Extending a lower bound as orbitals are added: 6 electrons in 5 orbitals of the molecule O=C1CNC1

The molecule C₃H₅NO (SMILES O=C1CNC1, with its heavy atoms numbered from the left). Bond lengths in Å: C2–C3 1.51; C3–N 1.47. We keep 6 electrons in 5 localized RHF/6-31G orbitals, and freeze the other 32. Filled in the mean field: 1 = σ(C3–N), 2 = σ(C2–C3), 3 = sp(N). Empty: 4 = σ*(C3–N), 5 = σ*(C2–C3).

Let a_p and b_p remove an up and a down electron from orbital p, and E_pq = a_p†a_q + b_p†b_q. Then H = Σ h_pq E_pq + ½ Σ (pq|rs) (E_pq E_rs − δ_qr E_ps) is defined by these rounded integrals, with h_pq = h_qp and (pq|rs) = (qp|rs) = (rs|pq). Any others are set to zero. That can drop small repulsion integrals. With that and the rounding, this H is only a model of the active space. Energies are in millihartree.
h11 = −3325, h22 = −2819, h33 = −2730, h44 = −2380, h55 = −1838, h12 = −195, h13 = −129, h14 = 158, h15 = 57, h23 = 35, h24 = −105, h25 = 174, h34 = 90, h35 = −6, h45 = 25
(11|11) = 722, (11|22) = 404, (11|33) = 516, (11|44) = 655, (11|55) = 405, (22|22) = 701, (22|33) = 269, (22|44) = 425, (22|55) = 628, (33|33) = 722, (33|44) = 496, (33|55) = 265, (44|44) = 649, (44|55) = 429, (55|55) = 613
(12|12) = 14, (13|13) = 36, (14|14) = 171, (15|15) = 15, (24|24) = 18, (25|25) = 153, (34|34) = 29, (45|45) = 22
(11|12) = 26, (11|13) = 15, (11|14) = −48, (11|15) = −10, (11|23) = −6, (11|24) = 31, (11|25) = −78, (11|34) = −31, (11|35) = 2, (11|45) = −22, (22|12) = 19, (22|13) = −6, (22|14) = 82, (22|15) = −30, (22|23) = −7, (22|24) = 11, (22|25) = 17, (22|34) = −18, (22|35) = 7, (22|45) = −16, (33|12) = 8, (33|13) = 37, (33|14) = −143, (33|15) = 2, (33|23) = 2, (33|24) = 21, (33|25) = −25, (33|34) = −9, (33|35) = −7, (33|45) = −17, (44|12) = 19, (44|13) = 9, (44|14) = −20, (44|15) = −6, (44|23) = −4, (44|24) = 22, (44|25) = −94, (44|34) = −24, (44|45) = −13, (55|12) = 13, (55|13) = −5, (55|14) = 88, (55|15) = −23, (55|23) = −6, (55|24) = 6, (55|25) = 12, (55|34) = −18, (55|35) = 6, (55|45) = −9
(12|13) = −2, (12|14) = 7, (12|15) = −12, (12|23) = −2, (12|24) = 14, (12|25) = −10, (12|34) = −2, (12|45) = −14, (13|14) = −14, (13|15) = 2, (13|34) = −26, (13|45) = 2, (14|15) = −7, (14|23) = −3, (14|24) = −3, (14|25) = −41, (14|34) = −6, (14|35) = 5, (14|45) = 8, (15|24) = −13, (15|25) = −4, (15|35) = −2, (15|45) = 16, (23|24) = −2, (23|25) = 2, (23|34) = 2, (24|25) = −4, (24|45) = −18, (25|34) = 7, (25|45) = −6, (34|35) = −2

We have numbered the empty orbitals roughly in order of falling occupation, from a preliminary diagonalization of the whole active space. We begin with orbitals 1 to 4, dropping every term of H that has another, and then bring back orbital 5. H, E₀, the operators and the sums over orbitals always refer to the orbitals kept so far.

E₀ is the lowest energy of this finite-basis H for 6 electrons with total spin 0. ⟨H⟩ is linear in the moments γ_pq = ⟨E_pq⟩ and Γ(pq|rs) = ⟨E_pq E_rs⟩ − δ_qr γ_ps, the spin-free one- and two-electron reduced density matrices (RDMs). As H is real, we can take the state to be real, with γ_pq = γ_qp and Γ(pq|rs) = Γ(rs|pq) = Γ(qp|sr). Minimizing ⟨H⟩ over all values of the moments that meet a chosen set of necessary conditions is a semidefinite program, and gives a lower bound (the variational 2-RDM method, or bootstrap).

Our operators are the excitations E_pq, the triplet excitations M_pq = √6 b_p†a_q, the singlet pairs S_pq = b_q a_p + b_p a_q, the triplet pairs T_pq = √6 a_q a_p, the hole pairs S† and T†, and c_p = √2 a_p and c†. The square roots only clear fractions. Averaging a state over all directions of its spin leaves γ and Γ unchanged, so we always do so, for trial states too. Then γ and Γ determine the averages of our operators' products. Normal ordering gives
⟨E_pq†E_rs⟩ = δ_pr γ_qs + Γ(qp|rs)
⟨M_pq†M_rs⟩ = 3δ_pr γ_qs − Γ(qp|rs) − 2Γ(qs|rp)
⟨S_pq†S_rs⟩ = Γ(pr|qs) + Γ(ps|qr)
⟨T_pq†T_rs⟩ = Γ(pr|qs) − Γ(ps|qr)
For holes, add 2δ_pq w_rs + 2δ_rs w_pq − δ_ps w_rq − δ_rq w_ps to each Γ(pq|rs), where w = δ − γ.

The N-representability conditions that we impose are:
- Sum rules, two for the number of electrons and one for the total spin: Σ γ_pp = 6, Σ_r Γ(pq|rr) = 5γ_pq and Σ_r Γ(pr|rq) = −γ_pq.
- Box bounds: 0 ≤ γ_pp ≤ 2, 0 ≤ Γ(pp|qq) ≤ 4, and any other γ is within ±1 and Γ within ±2.
- ⟨A†A⟩ ≥ 0 for each single operator A above.
- The square O†O has ⟨O†O⟩ ≥ 0 for every real combination O of the operators in a chosen basis, so that their moment matrix ⟨A†B⟩ is positive semidefinite. It has a block for each type of operator, and the constant 1 counts as type E. Complete blocks give the P (S, T), Q (S†, T†) and G (E, M) conditions. With only two holes, as at the start, Q alone would already be exact.

This H is small enough to diagonalize, so we do that first. To make a trial state, we take the main kets of the exact lowest state, and optimize and round their amplitudes. This trial state, which we don't normalize, gives an upper bound. In its kets, pq creates the singlet pair a_p†b_q† + a_q†b_p†, and pp creates a_p†b_p†.
ψ = 200|11 22 33⟩ − 19|22 33 44⟩ − 4|11 22 44⟩ − 2|11 33 44⟩ − 2|12 33 44⟩ − 2|13 22 44⟩
Its energy is U ≈ −10963.934, and its correlation energy, counted from its first ket, is 16.9. The orbitals hold 1.98, 2.00, 2.00 and 0.02 electrons. By the gap we mean U minus the lower bound, and by a gain or loss a rise or fall of the lower bound. We also solve with complete blocks beforehand, and use that bound and E₀ to judge our progress and decide when to stop.

We start with the operators that act only within orbitals {1, 4} or {2, 3}:
Complete blocks: c, c†
Block E: 1, E11, E14, E22, E23, E32, E33, E41, E44
Block M: M11, M14, M22, M23, M32, M33, M41, M44
Block S: all but S12, S13, S24 and S34
Block S†: all but S12†, S13†, S24† and S34†
Block T: T14, T23
Block T†: T14†, T23†
The bound is then −11692.

At each step we look for single operators or small groups that would rule out the current minimizer, and shortlist them, mainly by cheap estimates that use ψ. We try each candidate by solving again, and keep the one that raises the bound most per operator. Those that we show or work through are picked afterwards: the winner, and a sample that favours large gains and violations. Choices are made before rounding, and ties or very near ties are broken arbitrarily. Gains, losses and computed bounds follow from the rounded gaps, so a very small gain or loss shows as zero. Moments, matrix entries, weights and other diagnostics are each rounded from unrounded values, so they can disagree in the last digits, or show as zero when small. Numbers are computed in floating point unless they are called proved. Proved bounds are rounded outwards, and the windows between them come from the printed numbers, as do percentages. By the minimizer we mean the optimal moments, taken near their analytic centre if they aren't unique.

In tables, O combines the new operators, and perhaps some already in the basis, so that its square has a negative average at the minimizer.

Steps 1 to 6, showing only what we keep:
step | gap | add | O | ⟨O†O⟩ | in ψ | gain
1 | 728 | E31 | E14 − E31 | −4.0 | 0.02 | 314
2 | 414 | M21 | M11 − M21 | −12 | <0.1 | 198
3 | 215.5 | M34 | M32 − M34 | −12 | <0.1 | 144.8
4 | 70.7 | M24 | M24 + M32 | −12 | <0.1 | 69.2
5 | 1.466 | S12† | S12† + S23† | −0.0056 | 0.00040 | 0.581
6 | 0.885 | E13 | E31 − 0.3 E13 − 0.2 E44 | −0.00078 | 0.00089 | 0.371

The dual solution is a certificate: it writes ⟨H⟩ as the bound plus nonnegative terms, such as weighted squares. A term's slack is its value in ψ, so the slacks add up to the gap and show where the bound, or ψ, falls short. In a tight certificate, an operator's square can therefore have a large weight only if the operator nearly annihilates ψ. A certificate's split into squares isn't unique, so squares that we quote in different places can come from different splits. If a square averages to −v at the minimizer, forcing it up to zero should raise the bound by about kv²/2, where k is its stiffness. A new operator often gains more than that, since it allows other squares too. One extra solve gives the stiffness of every square: 1/k = gᵀ(∇²Φ)⁻¹g, where g is the gradient of that average with respect to the independent moments, and Φ = −μ Σ log det is the interior-point solver's barrier, summed over the blocks and scalar inequalities, at the central path's point with μ = gap/200.

Step 7. The gap is 0.514. We try 21 candidates, and show 8.
Slack in each block or other part of the certificate, leaving out any that rounds to zero: E 0.29, M 0.20, S† 0.02.
Terms with most slack, taking at most one from each block: the square of E31 + 0.65 E33 − 0.49 E14 − 2.13 + … with weight 291 has 0.19; the square of M14 − 0.65 M34 − 0.46 M24 + 0.45 M33 + … with weight 30 has 0.15.
(a) The minimizer has Γ(14|34) = 0.047 (0.020 in ψ; coefficient −12 in ⟨H⟩, counting every term with this moment). For A = M34, B = M14, C = M41 and D = M43,
⟨A†A⟩ = 3γ44 − 2Γ(33|44) − Γ(34|43) = 0.005
⟨A†B⟩ = −2Γ(13|44) − Γ(14|43) = −0.0120, ⟨B†B⟩ = 3γ44 − 2Γ(11|44) − Γ(14|41) = 0.054
⟨A†C⟩ = −3Γ(14|34) = −0.142, ⟨B†C⟩ = −3Γ(14|14) = 0.559, ⟨C†C⟩ = 3γ11 − 2Γ(11|44) − Γ(14|41) = 5.94
⟨A†D⟩ = −3Γ(34|34) = 0.16, ⟨B†D⟩ = −3Γ(14|34) = −0.14, ⟨C†D⟩ = 3γ13 − 2Γ(13|44) − Γ(14|43) = 0.00, ⟨D†D⟩ = 3γ33 − 2Γ(33|44) − Γ(34|43) = 5.94
So O = A − 0.9B + 0.1C − 0.05D has ⟨O†O⟩ = −0.013, against 0.0032 in ψ.
Adding M43 would give the enlarged matrix the lowest eigenvalue −0.0079, whose eigenvector's square has stiffness 4700, which suggests a gain of 0.15. It gains 0.177.
(b) The minimizer has Γ(14|34) = 0.047 (0.020 in ψ; coefficient −12 in ⟨H⟩) and Γ(11|13) = 0.0022 (0.0004 in ψ; coefficient 30 in ⟨H⟩). For A = S13†, B = S11† and C = S44†,
⟨A†A⟩ = 2 − γ11 − γ33 + Γ(11|33) + Γ(13|31) = 0.000
⟨A†B⟩ = −2γ13 + 2Γ(11|13) = −0.0039, ⟨B†B⟩ = 4 − 4γ11 + 2Γ(11|11) = 0.035
⟨A†C⟩ = 2Γ(14|34) = 0.095, ⟨B†C⟩ = 2Γ(14|14) = −0.372, ⟨C†C⟩ = 4 − 4γ44 + 2Γ(44|44) = 3.96
So O = A − 0.8B − 0.1C has ⟨O†O⟩ = −0.010, against 0.0008 in ψ.
Adding S13† would give eigenvalue −0.0063 and stiffness 7400, so we expect 0.15. It gains 0.283.
Gains from other candidates: E24 → 0.034; E34 → 0.021; E43 → 0.117; S13 → 0.042; T12† → 0.023; T34† → 0.023.
We keep S13†, which puts a singlet pair into σ(C3–N) and sp(N). To see why S13† and S44† go together, note that S13†|13 22 44⟩ = −S44†|11 22 33⟩. These kets have amplitudes −2 and 200 in ψ, so they cancel in S13† − 0.01 S44†. Its square averages to 0 in ψ, against 0.00040 for S13† alone. The new certificate has S13† in the square of S13† − 0.3 S23† + 0.17 S33† − 0.016 S44† + …, with weight 191, and its cross terms with S13† supply all of the coefficient −12 of Γ(14|34) in ⟨H⟩.

With 7 operators added, the gap is 0.231. We stop here, and accept this gap against the 0.048 that complete blocks would leave. We try removing each operator in turn, and drop 18 that add little. We keep these, with a gap of 0.231:
Block E: all but E12, E21, E22, E24, E34, E42 and E43
Block M: all but M12, M13, M31, M42, M43 and M44
Block S†: all but S24† and S34†
Block T†: T14†, T23†

The sum-of-squares certificate for the conditions that we chose, rounded to rational numbers and verified in exact arithmetic, proves E₀ ≥ −10964.166.

With the trial state, we have proved −10964.166 ≤ E₀ ≤ −10963.934, a window of 0.232, or 1.4% of ψ's correlation energy. Our earlier diagonalization gave E₀ ≈ −10963.983, so the lower bound is off by 0.183 and the upper by 0.049.

Now bring back orbital 5, σ*(C2–C3). That can lower E₀, so the last lower bound need not hold.

As before, we first diagonalize H, solve with complete blocks, and make a trial state:
ψ = 500|11 22 33⟩ − 47|22 33 44⟩ − 41|11 33 55⟩ − 9|11 22 44⟩ − 5|12 33 45⟩ − 5|13 22 44⟩ − 4|11 33 44⟩ − 4|12 33 44⟩ − 4|12 33 55⟩ + 4|14 25 33⟩ + 4|33 44 55⟩ − 3|22 33 55⟩ − 2|11 25 34⟩ − |14 22 35⟩
Its energy is U ≈ −10978.907, and its correlation energy, counted from its first ket, is 32. The orbitals hold 1.98, 1.99, 2.00, 0.02 and 0.01 electrons.

With the basis that we have, the bound is −13999.

No operator in the basis acts on the new orbital yet. So for as long as box bounds account for over 30% of the gap, we try whole classes of operators that do, and keep the class that gains most per operator if it closes at least a fifth of the gap. The gap is 3020.
Slack by part: box bounds 3005, single operators 1, E 1, M 7, S† 6.
Terms with most slack: 153(2 + Γ(25|25)) has 281; 118(2 − Γ(25|44)) has 237; 104(2 + Γ(22|25)) has 207.
The off-diagonal moments that lower the minimizer's energy most, relative to ψ, are Γ(25|44) = 2 (0.00 in ψ; coefficient −188 in ⟨H⟩), Γ(11|25) = 2 (0.00 in ψ; coefficient −156 in ⟨H⟩), Γ(25|25) = −2 (−0.16 in ψ; coefficient 153 in ⟨H⟩) and Γ(14|52) = 2 (−0.01 in ψ; coefficient −82 in ⟨H⟩).
add | gain
E15, E25, E35, E45 | 1904
E15, E25, E35, E45, E51, E52, E53, E54, E55 | 2510
E51, E52, E53, E54 | 1667
M15, M25, M35, M45 | 1475
M15, M25, M35, M45, M51, M52, M53, M54, M55 | 2947
M51, M52, M53, M54 | 1727
S15, S25, S35, S45, S55 | 381
S15†, S25†, S35†, S45†, S55† | 1999
T15, T25, T35, T45 | 8
T15†, T25†, T35†, T45† | 75
We keep E15, E25, E35 and E45.

The gap is 1116.
Slack by part: box bounds 1083, single operators 2, E 26, M 2, S† 3.
Terms with most slack: 153(2 + Γ(25|25)) has 281; 36(2 − Γ(24|54)) has 72.
Off the diagonal, the energy is lowered most by Γ(25|25) = −2 (−0.16 in ψ; coefficient 153 in ⟨H⟩), Γ(15|22) = 2 (0.00 in ψ; coefficient −60 in ⟨H⟩) and Γ(24|45) = 2 (0.00 in ψ; coefficient −36 in ⟨H⟩).
add | gain
E51, E52, E53, E54 | 479
E51, E52, E53, E54, E55 | 606
M15, M25, M35, M45 | 535
M15, M25, M35, M45, M51, M52, M53, M54, M55 | 1091
M51, M52, M53, M54 | 382
S15, S25, S35, S45, S55 | 117
S15†, S25†, S35†, S45†, S55† | 892
T15, T25, T35, T45 | 0
T15†, T25†, T35†, T45† | 6
We keep S15†, S25†, S35†, S45† and S55†.

The gap is 223.7.
Slack by part: box bounds 148, single operators 2, E 22, M 1, S† 51.
Terms with most slack: 28(2 − Γ(12|54)) has 56; the square of S22† + 0.84 S14† + 0.69 S55† − 0.66 S25† + … with weight 15 has 47; 14(2 + Γ(25|43)) has 28.
Off the diagonal, the energy is lowered most by Γ(12|45) = 2 (0.00 in ψ; coefficient −28 in ⟨H⟩), Γ(12|54) = 2 (0.01 in ψ; coefficient −28 in ⟨H⟩) and γ24 = 0.19 (0.00 in ψ; coefficient −210 in ⟨H⟩).
add | gain
E51, E52, E53, E54 | 64.1
E51, E52, E53, E54, E55 | 88.5
M15, M25, M35, M45 | 119.4
M15, M25, M35, M45, M51, M52, M53, M54, M55 | 207.2
M51, M52, M53, M54 | 122.7
S15, S25, S35, S45, S55 | 3.0
T15, T25, T35, T45 | 0.6
T15†, T25†, T35†, T45† | 31.9
We keep M51, M52, M53 and M54.

Steps 1 to 3, showing only what we keep:
step | gap | add | O | ⟨O†O⟩ | in ψ | gain
1 | 101.0 | E54 | E25 − E54 | −3.9 | 0.04 | 69.3
2 | 31.7 | E52 | E25 − 0.9 E14 + 0.3 E52 − 0.2 E41 | −0.12 | 0.093 | 10.6
3 | 21.10 | E24 | E15 + E24 | −4.0 | <0.01 | 9.06

Step 4. The gap is 12.04. We try 35 candidates.
Terms with most slack: the square of M24 + 0.77 M21 − 0.66 M22 + 0.59 M54 + … with weight 22 has 2.3; the square of S24† with weight 101 has 1.4; the square of E14 − 0.66 E25 − 0.31 E33 + 0.86 + … with weight 202 has 1.1.
Off the diagonal, the energy is lowered most by Γ(25|25) = −0.21 (−0.16 in ψ; coefficient 153 in ⟨H⟩), Γ(14|33) = 0.023 (0.000 in ψ; coefficient −286 in ⟨H⟩) and Γ(25|34) = −0.41 (−0.02 in ψ; coefficient 14 in ⟨H⟩).
As a check, we then solve for each operator not yet in block E, with these gains: E12 → 1.55; E21 → 1.74; E22 → 0.19; E34 → 4.07; E42 → 3.66; E43 → 4.31; E51 → 0.06; E53 → 2.71; E55 → 0.19.
And for each not yet in block M: M12 → 0.72; M13 → 0.25; M15 → 0.34; M25 → 2.40; M31 → 0.66; M35 → 0.05; M42 → 0.54; M43 → 0.76; M44 → 0.86; M45 → 0.24; M55 → 0.86.
And for each not yet in block S†: S24† → 1.30; S34† → 0.88.
And for each not yet in block T†: T12† → 0.00; T13† → 0.06; T15† → 0.13; T24† → 0.11; T25† → 0.08; T34† → 0.15; T35† → 0.04; T45† → 2.79.
The best of these is also the best of our candidates. We keep E43, which moves an electron from sp(N) to σ*(C3–N).

Step 5. The gap is 7.73. We try 34 candidates, and show 11.
Terms with most slack: the square of M21 + 0.91 M11 − 0.86 M22 + 0.61 M33 + … with weight 28 has 1.8; the square of S12† − 0.36 S22† − 0.13 S33† − 0.07 S23† + … with weight 146 has 1.0; the square of E25 − 0.96 E14 − 0.29 E35 − 0.4 + … with weight 140 has 0.9.
(a) The minimizer has Γ(12|54) = 0.05 (0.01 in ψ; coefficient −28 in ⟨H⟩). For A = S24† and B = S15†,
⟨A†A⟩ = 2 − γ22 − γ44 + Γ(22|44) + Γ(24|42) = 0
⟨A†B⟩ = Γ(12|54) + Γ(14|52) = 0.035, ⟨B†B⟩ = 2 − γ11 − γ55 + Γ(11|55) + Γ(15|51) = 0.010
So O = A − 0.9B has ⟨O†O⟩ = −0.055, against 0.027 in ψ.
Adding S24† would give eigenvalue −0.033 and stiffness 1400, so we expect 0.76. It gains 1.16.
(b) The minimizer has Γ(12|54) = 0.054 (0.01 in ψ; coefficient −28 in ⟨H⟩), γ11 = 1.98, γ44 = 0.03, Γ(12|21) = −1.97 and Γ(45|54) = −0.01. For O = E21 − 0.9 E54,
⟨O†O⟩ = [γ11 + Γ(12|21)] + 0.81[γ44 + Γ(45|54)] − 1.8Γ(12|54) = 0.010 + 0.016 − 0.097 = −0.071, against 0.014 in ψ.
Adding E21 would give eigenvalue −0.044 and stiffness 1100, so we expect 1.1. It gains 1.79.
(c) The minimizer has Γ(12|54) = 0.05 (0.01 in ψ; coefficient −28 in ⟨H⟩). For A = M25, B = M14 and C = M52,
⟨A†A⟩ = 3γ55 − 2Γ(22|55) − Γ(25|52) = 0.048
⟨A†B⟩ = −2Γ(12|54) − Γ(14|52) = −0.088, ⟨B†B⟩ = 3γ44 − 2Γ(11|44) − Γ(14|41) = 0.07
⟨A†C⟩ = −3Γ(25|25) = 0.59, ⟨B†C⟩ = −Γ(14|25) − 2Γ(15|24) = −0.14, ⟨C†C⟩ = 3γ22 − 2Γ(22|55) − Γ(25|52) = 5.92
So O = A + 0.6B − 0.1C has ⟨O†O⟩ = −0.074, against 0.017 in ψ.
Adding M25 would give eigenvalue −0.069 and stiffness 210, so we expect 0.50. It gains 1.50.
Gains from other candidates: E22 → 0.19; E53 → 0.29; M12 → 0.84; M13 → 0.11; M55 → 0.69; S14, S22 and S55 → 0.64; T15 and T24 → 0.53; T15† and T24† → 0.98.
We keep E21, which moves an electron from σ(C3–N) to σ(C2–C3). Since E21 puts an electron into the nearly full σ(C2–C3), it nearly annihilates ψ, and its square averages to only 0.015 there. The new certificate has E21 in the square of E21 + 0.8 E11 + 0.53 E31 − 1.17 + …, with weight 52, and its cross terms with E21 supply −121 of the coefficient −390 of γ12 in ⟨H⟩.

Step 6. The gap is 5.94. We try 34 candidates, and show 13.
Slack by part: single operators 0.4, E 2.3, M 1.7, S† 1.3, T† 0.2.
(a) The minimizer has Γ(25|25) = −0.185 (−0.163 in ψ; coefficient 153 in ⟨H⟩), Γ(55|55) = 0.0112 (0.0137 in ψ) and Γ(22|22) = 1.98. For O = S55 + 0.1 S22,
⟨O†O⟩ = 2Γ(55|55) + 0.02Γ(22|22) + 0.4Γ(25|25) = 0.0224 + 0.0396 − 0.0740 = −0.0120, against 0.0019 in ψ.
Adding S22 and S55 would give eigenvalue −0.012 and stiffness 2800, so we expect 0.20. They gain 0.36.
(b) The minimizer has Γ(15|24) = 0.04 (0.00 in ψ; coefficient −26 in ⟨H⟩) and Γ(25|25) = −0.185 (−0.163 in ψ; coefficient 153 in ⟨H⟩). For A = M25, B = M14, C = M41 and D = M52,
⟨A†A⟩ = 3γ55 − 2Γ(22|55) − Γ(25|52) = 0.043
⟨A†B⟩ = −2Γ(12|54) − Γ(14|52) = 0.000, ⟨B†B⟩ = 3γ44 − 2Γ(11|44) − Γ(14|41) = 0.066
⟨A†C⟩ = −Γ(14|25) − 2Γ(15|24) = −0.16, ⟨B†C⟩ = −3Γ(14|14) = 0.60, ⟨C†C⟩ = 3γ11 − 2Γ(11|44) − Γ(14|41) = 5.92
⟨A†D⟩ = −3Γ(25|25) = 0.56, ⟨B†D⟩ = −Γ(14|25) − 2Γ(15|24) = −0.16, ⟨C†D⟩ = −2Γ(12|54) − Γ(14|52) = 0.00, ⟨D†D⟩ = 3γ22 − 2Γ(22|55) − Γ(25|52) = 5.93
So O = A − 0.8B + 0.1C − 0.1D has ⟨O†O⟩ = −0.062, against 0.0030 in ψ.
Adding M25 would give eigenvalue −0.042 and stiffness 1000, so we expect 0.88. It gains 1.39.
(c) The minimizer has γ44 = 0.025 (0.020 in ψ) and γ12 = 0.008 (0.003 in ψ; coefficient −390 in ⟨H⟩). For A = T14† and B = T24†,
⟨A†A⟩ = 6 − 3γ11 − 3γ44 + Γ(11|44) − Γ(14|41) = 0
⟨A†B⟩ = −3γ12 + Γ(12|44) − Γ(14|42) = −0.0050, ⟨B†B⟩ = 6 − 3γ22 − 3γ44 + Γ(22|44) − Γ(24|42) = 0.023
So O = A + 0.2B has ⟨O†O⟩ = −0.0011, against 0.0012 in ψ.
Adding T24† would give eigenvalue −0.0014 and stiffness 13000, so we expect 0.01. It gains 0.10.
Gains from other candidates: E34 → 0.55; E53 → 0.33; M13 → 0.07; M43 → 0.06; M45 → 0.26; M55 → 0.65; S24† → 0.40; T13† → 0.01; T25† → 0.03; T34† → 0.05.
We keep M25, which moves an electron from σ*(C2–C3) to σ(C2–C3) and flips its spin. Note that M25|11 33 55⟩ = −M52|11 22 33⟩. These kets have amplitudes −41 and 500 in ψ, so they cancel in M25 − 0.082 M52. Its square averages to 0.0010 in ψ, against 0.041 for M25 alone. The new certificate has M25 in the square of M25 − 0.18 M14 + 0.16 M11 − 0.09 M52 + …, with weight 80, and its cross terms with M25 supply 45 of the coefficient 153 of Γ(25|25) in ⟨H⟩.

Step 7. The gap is 4.55. We try 33 candidates, and show 8.
Terms with most slack: the square of E21 − 0.76 E54 + 0.32 E24 + 0.3 E25 + … with weight 66 has 1.0; the square of S22† − 0.82 S12† + 0.66 S11† + 0.43 S33† + … with weight 59 has 0.6.
(a) The minimizer has γ45 = 0.006 (0.001 in ψ; coefficient 50 in ⟨H⟩) and Γ(14|43) = −0.011 (−0.003 in ψ; coefficient −12 in ⟨H⟩). For A = E34, B = E35 and C = E14,
⟨A†A⟩ = γ44 + Γ(34|43) = 0.002
⟨A†B⟩ = γ45 + Γ(34|53) = 0.006, ⟨B†B⟩ = γ55 + Γ(35|53) = 0.003
⟨A†C⟩ = Γ(14|43) = −0.011, ⟨B†C⟩ = Γ(14|53) = 0.006, ⟨C†C⟩ = γ44 + Γ(14|41) = 0.023
So O = A − 0.8B + 0.5C has ⟨O†O⟩ = −0.016, against 0.0027 in ψ.
Adding E34 would give eigenvalue −0.015 and stiffness 2300, so we expect 0.26. It gains 0.58.
(b) The minimizer has Γ(14|35) = −0.06 (−0.01 in ψ; coefficient 10 in ⟨H⟩) and Γ(14|14) = −0.199 (−0.186 in ψ; coefficient 171 in ⟨H⟩). For A = E14, B = E41, C = E52 and D = E53,
⟨A†A⟩ = γ44 + Γ(14|41) = 0.02319
⟨A†B⟩ = Γ(14|14) = −0.1985, ⟨B†B⟩ = γ11 + Γ(14|41) = 1.977
⟨A†C⟩ = Γ(14|25) = 0.069, ⟨B†C⟩ = Γ(14|52) = −0.01, ⟨C†C⟩ = γ22 + Γ(25|52) = 1.98
⟨A†D⟩ = Γ(14|35) = −0.065, ⟨B†D⟩ = Γ(14|53) = 0.01, ⟨C†D⟩ = γ23 + Γ(25|53) = 0.00, ⟨D†D⟩ = γ33 + Γ(35|53) = 1.98
So O = A + 0.1B − 0.03C + 0.03D has ⟨O†O⟩ = −0.0011, against 0.0018 in ψ.
Adding E53 would give eigenvalue −0.0021 and stiffness 42000, so we expect 0.09. It gains 0.24.
Gains from other candidates: E12 → 0.57; M35 → 0.07; M42 → 0.26; M55 → 0.40; S34† → 0.40; T15† and T25† → 0.39.
We keep E34, which moves an electron from σ*(C3–N) to sp(N). Note that E34|11 22 44⟩ = E43|11 22 33⟩. These kets have amplitudes −9 and 500 in ψ, so they cancel in E34 + 0.018 E43. Its square averages to 0.00033 in ψ, against 0.0010 for E34 alone. The new certificate has E34 in the square of E34 − 0.17 E35 − 0.12 E31 − 0.05 E11 + …, with weight 166, and its cross terms with E34 supply −17 of the coefficient −62 of Γ(11|34) in ⟨H⟩.

Step 8. The gap is 3.97. We try 32 candidates, and show 8.
add | lowest eigenvector of the enlarged matrix | eigenvalue −v | eigenvector's square in ψ | k | kv²/2 | gain
E12 | 0.5 E12 − 0.5 E45 − 0.4 E21 + 0.3 E24 + … | −0.0036 | 0.0048 | 15000 | 0.10 | 0.81
M12 | 0.7 M11 − 0.5 M22 − 0.4 M12 − 0.1 M32 + … | −0.0079 | 0.011 | 5500 | 0.17 | 0.31
M15 | 0.8 M14 − 0.5 M15 − 0.2 M25 − 0.2 M22 + … | −0.0077 | 0.0015 | 6700 | 0.20 | 0.29
M42 | 0.9 M14 − 0.2 M22 − 0.2 M24 + 0.04 M42 + … | −0.0068 | 0.0058 | 11000 | 0.25 | 0.28
S34† | 0.8 S34† − 0.4 S15† − 0.3 S13† − 0.3 S14† + … | −0.0021 | 0.0026 | 16000 | 0.04 | 0.10
T15† | T14† + 0.2 T15† + 0.06 T23† | −0.0016 | 0.0025 | 53000 | 0.07 | 0.15
T15†, T25† | 0.8 T25† + 0.4 T14† + 0.4 T15† + … | −0.0083 | 0.0054 | 6400 | 0.22 | 0.55
T35† | 0.9 T14† − 0.4 T35† + 0.07 T23† | −0.0010 | 0.0013 | 17000 | 0.01 | 0.03
We keep E12, which moves an electron from σ(C2–C3) to σ(C3–N). Since E12 puts an electron into the nearly full σ(C3–N), it nearly annihilates ψ, and its square averages to only 0.020 there. The new certificate has E12 in the square of E11 + 0.95 E33 − 0.44 E12 − 3.9 + …, with weight 235.

Step 9. The gap is 3.16. We try 30 candidates.
Slack by part: single operators 0.19, E 1.84, M 0.53, S† 0.49, T† 0.11.
As a check, we then solve for each operator not yet in block E, with these gains: E22 → 0.04; E42 → 0.28; E51 → 0.11; E53 → 0.25; E55 → 0.04.
And for each not yet in block M: M12 → 0.06; M13 → 0.08; M15 → 0.26; M31 → 0.09; M35 → 0.11; M42 → 0.17; M43 → 0.07; M44 → 0.48; M45 → 0.01; M55 → 0.48.
And for each not yet in block S†: S24† → 0.02; S34† → 0.15.
And for each not yet in block T†: T12† → 0.00; T13† → 0.00; T15† → 0.07; T24† → 0.09; T25† → 0.05; T34† → 0.01; T35† → 0.06; T45† → 0.00.
The best of these is also the best of our candidates. We keep M44, which flips the spin in σ*(C3–N).

Step 10. The gap is 2.675. We try 25 candidates, and show 9.
Terms with most slack: the square of E11 + 0.98 E44 + 0.8 E33 − 3.59 + … with weight 413 has 0.6; the square of M11 + 0.98 M44 + 0.8 M25 + 0.62 M33 + … with weight 56 has 0.30; the square of S22† − 0.52 S25† − 0.49 S12† − 0.35 S35† + … with weight 80 has 0.21.
add | eigenvector | −v | in ψ | k | kv²/2 | gain
E42 | 0.5 E24 − 0.5 E14 − 0.4 E45 + 0.03 E42 + … | −0.0013 | 0.0035 | 84000 | 0.071 | 0.206
E51 | 0.7 E34 − 0.5 E15 + 0.3 E25 − 0.021 E51 + … | −0.00074 | 0.0014 | 93000 | 0.025 | 0.075
E53 | 0.9 E14 + 0.2 E25 − 0.2 E24 + 0.03 E53 + … | −0.0016 | 0.0018 | 68000 | 0.087 | 0.270
M15 | 0.7 M14 − 0.6 M15 + 0.2 M44 − 0.2 M25 + … | −0.010 | 0.0030 | 3700 | 0.19 | 0.228
M35 | 0.7 M35 + 0.7 M14 − 0.2 M34 − 0.1 M24 + … | −0.0063 | 0.0011 | 2700 | 0.054 | 0.089
S22, S44, S55 | 0.9 S55 + 0.3 S44 + 0.09 S22 | −0.0029 | 0.0062 | 2600 | 0.011 | 0.020
S24† | 0.6 S12† + 0.6 S11† + 0.4 S14† + 0.2 S24† + … | −0.00041 | 0.0014 | 55000 | 0.005 | 0.016
S34† | 0.8 S34† + 0.3 S25† + 0.2 S35† − 0.2 S15† + … | −0.0028 | 0.0019 | 12000 | 0.047 | 0.140
T25† | 0.7 T25† − 0.7 T14† + 0.04 T23† | −0.0025 | 0.00044 | 11000 | 0.034 | 0.039
We keep E53, which moves an electron from sp(N) to σ*(C2–C3).

Step 11. The gap is 2.405. We try 24 candidates, and show 9.
add | eigenvector | −v | in ψ | k | kv²/2 | gain
E42 | 0.6 E24 − 0.6 E14 − 0.4 E45 + 0.025 E42 + … | −0.0011 | 0.0033 | 160000 | 0.10 | 0.208
E51 | 0.6 E15 − 0.5 E25 − 0.4 E34 + 0.017 E51 + … | −0.00051 | 0.0015 | 120000 | 0.016 | 0.065
M13 | 0.6 M11 + 0.5 M22 − 0.5 M33 − 0.2 M13 + … | −0.00086 | 0.00086 | 74000 | 0.027 | 0.042
M15 | 0.7 M14 − 0.6 M15 + 0.2 M44 − 0.2 M25 + … | −0.010 | 0.0026 | 4000 | 0.20 | 0.236
M35 | 0.7 M14 + 0.7 M35 − 0.1 M34 − 0.1 M22 + … | −0.0029 | 0.0012 | 2900 | 0.012 | 0.024
M42 | 0.7 M14 − 0.5 M22 + 0.4 M44 + 0.03 M42 + … | −0.0038 | 0.0042 | 7600 | 0.055 | 0.122
M43 | 0.7 M34 − 0.6 M14 + 0.3 M25 − 0.023 M43 + … | −0.0017 | 0.0010 | 17000 | 0.025 | 0.033
S11, S44, S45 | 0.7 S44 − 0.7 S45 + 0.07 S11 | −0.0054 | 0.0016 | 5000 | 0.073 | 0.063
T25† | 0.7 T14† − 0.7 T25† − 0.07 T23† | −0.0024 | 0.00043 | 12000 | 0.035 | 0.039
We keep M15, which moves an electron from σ*(C2–C3) to σ(C3–N) and flips its spin. The new certificate has M15 in the square of M14 − 0.99 M25 − 0.7 M22 − 0.55 M15 + …, with weight 23.

With 24 operators added, the gap is 2.169. We stop here, and accept this gap against the 1.096 that complete blocks would leave. We try removing each operator in turn, and drop E23, M51, M53, M54, S15†, S35†, T14† and T23†, which add little. The gap is then 2.276.

The sum-of-squares certificate for the conditions that we chose, rounded to rational numbers and verified in exact arithmetic, proves E₀ ≥ −10981.183. These are some of its main squares:
weight | operator | slack
460 | E11 + 0.96 E44 + 0.8 E33 − 3.6 + … | 0.48
383 | E25 − 0.17 E14 − 0.12 E24 − 0.2 + … | 0.18
348 | E14 − 0.24 E33 − 0.15 E15 + 0.47 + … | 0.20
83 | M25 − 0.18 M14 + 0.13 M15 − 0.12 M24 + … | 0.04
70 | M14 + 0.31 M34 − 0.15 M15 + 0.13 M22 + … | 0.04
The sum E11 + E44 counts the electrons in σ(C3–N) and σ*(C3–N) together, and that number fluctuates much less than its parts: its variance is 0.0022 in ψ, against 0.036 for E11 alone.

With the trial state, we have proved −10981.183 ≤ E₀ ≤ −10978.906, a window of 2.277, or 7.1% of ψ's correlation energy. Our earlier diagonalization gave E₀ ≈ −10979.051, so the lower bound is off by 2.132 and the upper by 0.145.

Here is a summary, with the gaps that complete blocks would leave, alone and with the T1 and T2 conditions (⟨O†O + OO†⟩ ≥ 0 for every cubic O):
orbitals | operators kept | gap | with P, Q and G | with T1 and T2 too
4 | 30 | 0.231 | 0.048 | 0.048
5 | 46 | 2.276 | 1.096 | 0.145